Saturation field of competing exchange on a partly bond-decorated trellis lattice, J = (0.5, 1, −1)

Spins 1/2 sit on the infinite trellis lattice with an extra site on each bond of one kind. Its 2D cell has three sites (A1, A2, B), and A1(1,0) is A1 shifted by (1,0) cells. Each cell's six bonds form three symmetry classes:
class 1, J₁ = 0.5: A1–A1(1,0), A2–A2(1,0) (original bonds, making chains)
class 2, J₂ = 1: A1–A2, A1–A2(1,0) (original bonds, making chains)
class 3, J₃ = −1: A1–B(0,1), A2–B (making three-site paths)
H = Σ J Sᵢ·Sⱼ − h Σ Sᶻᵢ counts each bond once, with ħ = 1. Bound h*, the least h at which the fully polarized state is a ground state.

Bounds are rounded outwards (lower ones down, upper ones up). Gaps come from the printed bounds.

Let p₁, p₂, p₃ average the singlet projector Π = 1/4 − S·S by class, and n average ν = 1/2 − Sᶻ. A cell's energy exceeds the polarized state's by −p₁ − 2p₂ + 2p₃ + 3hn. Since 0 ≤ Πᵢⱼ ≤ νᵢ + νⱼ, and the antiferromagnetic couplings sum to 3 at A1 and 0 at B, h* ≤ 3.

Give a magnon, or one flipped spin, the amplitudes u = 3, −3, −1 on A1, A2, B, changing sign with each step along the second axis. A bond's Π is then (Δu)²/2, and by class Σ(Δu)² is 0, 2 × 6² = 72 and 2 × 2² = 8. So h* ≥ (72 − 8)/(2 × 19) = 32/19 > 1.684.

This optimized state lies below the polarized one for h under its entry, by interval arithmetic.
state | h* ≥
one magnon, with Bloch phases (120°, −120°) per cell | 1.921
A search for compact bound states of two, three or four magnons found none that beats one magnon.

Spread the coefficients of −p₁ − 2p₂ + 2p₃ + 3hn over a cluster to make an operator W, perhaps with added terms whose weights cancel over equivalent places. If W ≥ 0, then summing its symmetry copies shows that no state lies below the polarized one, so h* ≤ h. Here is one of 12 clusters tried with tuned weights, the best trade-off of bound and simplicity in its size range:
I, A1 with two of its five neighbours and two further sites: A1, A2, A2(1,0), B, B(1,0)
The table has the best h at which a search by Newton's method certified each, to 0.001, with the number of free weights in brackets.
cluster | sites | equal weights | tuned weights | added pair terms | added three-site terms | gap relative to 1.921 | seconds
I | 5 | 2.105 | 1.922 (1) | none free | none free | 0.052% | 0.2

At h = 1.93, number the sites of I from 1 to 5 and share out these weights evenly:
Π, class 1, total −1: −1 over 2–3
Π, class 2, total −2: −2 over 1–2, 1–3
Π, class 3, total 2: 2 over 2–4, 3–5
ν, A sites, total 3.86: 1.5 over 1; 2.36 over 2, 3
ν, B sites, total 1.93: 1.93 over 4, 5
With 1 to 5 flipped spins, W's lowest levels are 0.0030, 0.79, 1.8, 3.0, 5.8. Interval Cholesky factorization proves W ≥ 0.0029 outside the polarized state, where it vanishes, so h* ≤ 1.93. The table's 1.922 comes from a separate certificate at that h, with the weights tuned to seven decimals.

The best upper bound is the table's entry for I with tuned weights, whose certificate isn't printed. So 1.921 ≤ h* ≤ 1.922. The two sides are only 0.001 apart.